Order of two Bloch levels at Γ in a rectangular lattice with plane group p2gg

A particle in the infinite continuum has H = −∇² + V, with

V = C₁ − 0.8 C₂
C₁ = cos x cos y
C₂ = sin 2x sin y

The coordinates are the phases bᵢ·r of the cell's reciprocal basis, so ∇² = ∂x² + 2∂y², with energies in units of ħ²b₁²/2m. Reciprocal vectors G = (h, j) have integer entries, and |G|² = h² + 2j².

At Bloch vector k = (0, 0), sector A is odd under (x, y) → (−x, −y) and (x + π, −y + π). Sector B is odd under (−x + π, y + π) and (x + π, −y + π). Bound their lowest levels, E_A and E_B, and Δ = E_B − E_A.

Bounds are rounded outwards (lower ones down, upper ones up). Percentages, and bounds on Δ for this V, come from the printed numbers.

Term by term V ≥ −(1×1 + 0.8×1) = −1.8, and subdividing the cell proves V ≥ v = −1.12.

Sector A has symmetrized waves of kinetic energy 1, 3, 6, …, of which nine are needed.

function | kinetic energy t | mean square
f₁ = sin x | 1 | 1/2
f₂ = cos x sin y | 3 | 1/4
f₃ = sin 2x cos y | 6 | 1/4
f₄ = sin 2y | 8 | 1/2
f₅ = sin 3x | 9 | 1/2
f₆ = sin x cos 2y | 9 | 1/4
f₇ = cos 3x sin y | 11 | 1/4
f₈ = cos 2x sin 2y | 12 | 1/4
f₉ = sin 3x cos 2y | 17 | 1/4

C₁f₁ = (1/2) f₃
C₂f₁ = (1/2) f₂ − (1/2) f₇
Vf₁ = −0.4 f₂ + 0.5 f₃ + 0.4 f₇
C₁f₂ = (1/4) f₄ + (1/4) f₈
C₂f₂ = (1/4) f₁ + (1/4) f₅ − (1/4) f₆ − (1/4) f₉
Vf₂ = −0.2 f₁ + 0.25 f₄ − 0.2 f₅ + 0.2 f₆ + 0.25 f₈ + 0.2 f₉

So f₁ has energy θ = 1, and squared couplings (after normalization) w₂ = 0.4²/2 = 0.08, w₃ = 0.5²/2 = 0.125 and w₇ = 0.4²/2 = 0.08. Orthogonal to f₁ and f₂, H ≥ t + v ≥ 6 − 1.12 = 4.88. So E = 0.92 is a lower bound if the Schur complement of H − E on f₁ and f₂ is nonnegative. Each other function lowers that by at most the product of its couplings over t + v − E, which leaves 1/2 × [[a, b], [b, c]], with
a = 0.08 − 0.125/3.96 − 0.08/8.96 ≥ 0.0395
c = 1.04 − 0.0625/5.96 − 0.06/6.96 − 0.03125/9.96 − 0.02/14.96 ≥ 1.0164
b = −0.2
As a > 0 and ac ≥ b², E_A ≥ 0.92. From above, f₁ + u f₂ has energy (1 − 0.4 u + 1.5 u²)/(1 + 0.5 u²), and u = 0.2 gives E_A ≤ 0.961.

Sector B starts at t = 1, 2, 3, …, of which seven are needed.

function | t | mean square
g₁ = cos x | 1 | 1/2
g₂ = cos y | 2 | 1/2
g₃ = sin x sin y | 3 | 1/4
g₄ = cos 2x cos y | 6 | 1/4
g₅ = cos x cos 2y | 9 | 1/4
g₆ = sin 3x sin y | 11 | 1/4
g₇ = sin 2x sin 2y | 12 | 1/4

C₁g₁ = (1/2) g₂ + (1/2) g₄
C₂g₁ = (1/2) g₃ + (1/2) g₆
Vg₁ = 0.5 g₂ − 0.4 g₃ + 0.5 g₄ − 0.4 g₆
C₁g₂ = (1/2) g₁ + (1/2) g₅
C₂g₂ = (1/2) g₇
Vg₂ = 0.5 g₁ + 0.5 g₅ − 0.4 g₇

Here θ = 1, and w₂ = 0.5² = 0.25, w₃ = 0.4²/2 = 0.08, w₄ = 0.5²/2 = 0.125 and w₆ = 0.4²/2 = 0.08. Keeping g₁ and g₂, with E = 0.697 below 3 − 1.12:
a = 0.303 − 0.08/1.183 − 0.125/4.183 − 0.08/9.183 ≥ 0.1967
c = 1.303 − 0.125/7.183 − 0.08/10.183 ≥ 1.2777
b = 0.5
As a > 0 and ac ≥ b², E_B ≥ 0.697. From above, g₁ + u g₂ has energy (1 + u + 2 u²)/(1 + u²), and u = −0.41 gives E_B ≤ 0.793.

So far −0.264 ≤ Δ ≤ −0.127, which already puts B lower. Now let P project on a sector's n functions of least kinetic energy, listed above or not. Ritz's upper bound ignores the rest. Schur's lower bound keeps the couplings to them, but lowers V to −1.12 among them. Aronszajn's lowers W = V + 1.12 ≥ 0 to WP(PWP)⁻¹PW, and also bounds the second level, which Temple's inequality needs.

sector | n | Ritz (upper) | Schur | Aronszajn | Temple | (upper − best lower)/splitting | time
A | 1 | 1.00 | 0.87 | 0.89 | 0.71 | 56% | 3 ms
A | 3 | 0.9366 | 0.9263 | 0.9265 | 0.8933 | 5.2% | 3 ms
A | 7 | 0.92762 | 0.92750 | 0.92750 | 0.92692 | 0.061% | 3 ms
A | 16 | 0.9275119 | 0.9275108 | 0.9275108 | 0.9274963 | 0.00056% | 4 ms
B | 1 | 1.00 | 0.39 | 0.52 | −0.39 | 245% | 3 ms
B | 3 | 0.763 | 0.725 | 0.727 | 0.615 | 18% | 3 ms
B | 7 | 0.7338 | 0.7317 | 0.7318 | 0.7189 | 1.0% | 3 ms
B | 17 | 0.7319397 | 0.7319385 | 0.7319385 | 0.7319152 | 0.00061% | 4 ms

Hence −0.1955734 ≤ Δ ≤ −0.1955711, and B is lower. Among all the levels at this k (uncertified), E_A is band 3 and E_B is band 2.

First-order perturbation theory gives Δ = 0, missing the splitting. Second order gives 1 − 0.08/2 − 0.125/5 − 0.08/10 ≈ 0.92700 for A, which is provably too low, by about 0.26% of |Δ|. For B it gives 1 − 0.25/1 − 0.08/2 − 0.125/5 − 0.08/10 ≈ 0.67700, which is provably too low, by about 28% of |Δ|.

With λV in place of V, the two unrounded second-order sums predict Δ ≈ −0.25 λ².

λ | predicted | certified Δ
−1 | −0.250 | [−0.196, −0.195]
0.25 | −0.0156 | [−0.0154, −0.0153]
0.5 | −0.0625 | [−0.0580, −0.0579]
1 | −0.250 | [−0.196, −0.195]
2 | −1.00 | [−0.530, −0.529]
4 | −4.00 | [−1.09, −1.08]